Slowest relaxation of a stirred mixture of 4 species

N particles react by
2A ⇌ A + C, k = 2 forward, 3 back
2A ⇌ A + D, k = 2 forward, 3 back
A + C ⇌ B + C, k = 1 forward, 3 back
2B ⇌ B + C, k = 2 forward, 1 back
B + C ⇌ 2C, k = 2 forward, 1 back
B + D ⇌ 2D, k = 2 forward, 1 back
at rates k·nn′/N, or k·n(n − 1)/N for like reactants. Bound the master equation's least nonzero decay rate Δ, over all compositions, as N → ∞.

All bounds are rounded outwards (lower ones down, upper ones up). The percentage width comes from the printed bounds.

Write dp/dt = −Hp/N. Detailed balance holds at A:B:C:D = 3:1:2:2, so H is similar to a sum of positive terms hᵢⱼ, one for each pair of particles. Two particles: H = [[8,−3,−3,0,0,0], [−4,4,0,0,−3,0], [−4,0,3,0,0,0], [0,0,0,4,−1,0], [0,−1,0,−4,6,−2], [0,0,0,0,−2,2]] on AA,AC,AD,BB,BC,CC; H = [[2,−2], [−2,2]] on BD,DD; and H = 0 on any other pair. So a pair term has norm at most 11.275.

Upper bounds. The fractions obey a′ = −4a² + 2ac + 3ad + 3bc, b′ = ac − 2b² − 4bc − 2bd + c² + d², c′ = 2a² − 3ac + 2b² + bc − c², d′ = 2a² − 3ad + 2bd − d². Near an equilibrium, linear observables are eigenfunctions up to an error of order 1/√N, so each nonzero eigenvalue x of the linearized dynamics is at least Δ. Its matrix is minus the Jacobian. For example, by composition A:B:C:D,
3:1:2:2 has [[14,−6,−9,−9], [−2,16,−3,−2], [−6,−6,12,0], [−6,−4,0,11]]/8, x(32x³ − 212x² + 450x − 303) = 0, so Δ ≤ 1.4165.

Lower bounds. H² sums products of pair terms that coincide (≥ 0), share one particle (T) or are disjoint (R ≥ 0). If T + tR ≥ κH for n particles and some fixed t, averaging over the n-subsets of N particles gives T + tR(n − 3)/(N − 3) ≥ κH(N − 2)/(n − 2). For large N the left side is at most H², so Δ ≥ κ/(n − 2).

Lower bounds on Δ as n grows. Knabe's version uses only the n-particle gap ε and the pair term's norm, and the other columns are κ/(n − 2):
n | largest matrix | gap ε of H ≥ | Knabe (ε − 11.275)/(n − 2) | t = 0 | t = 1 | t = 100 | seconds
3 | 20 | 0.4304 | none | fails (≈ −4.2) | fails (≈ −4.2) | fails (≈ −4.2) | 0.02
4 | 35 | 1.049 | none | fails (≈ −2.3) | fails (≈ −1.5) | 0.104 | 0.02
5 | 56 | 1.85 | none | fails (≈ −1.4) | fails (≈ −0.61) | 1.388 | 0.03
7 | 120 | 4.073 | none | fails (≈ −0.69) | 0.0929 | 1.4072 | 0.06
10 | 286 | 9.024 | none | fails (≈ −0.28) | 0.659 | 1.4117 | 0.3

So 1.4117 ≤ Δ ≤ 1.4165, a width of 0.34% of the upper bound. A worst state (uncertified) at n = 10, t = 100 has mean composition 34:11:27:28%, against 37.5:12.5:25.0:25.0% for the best equilibrium above.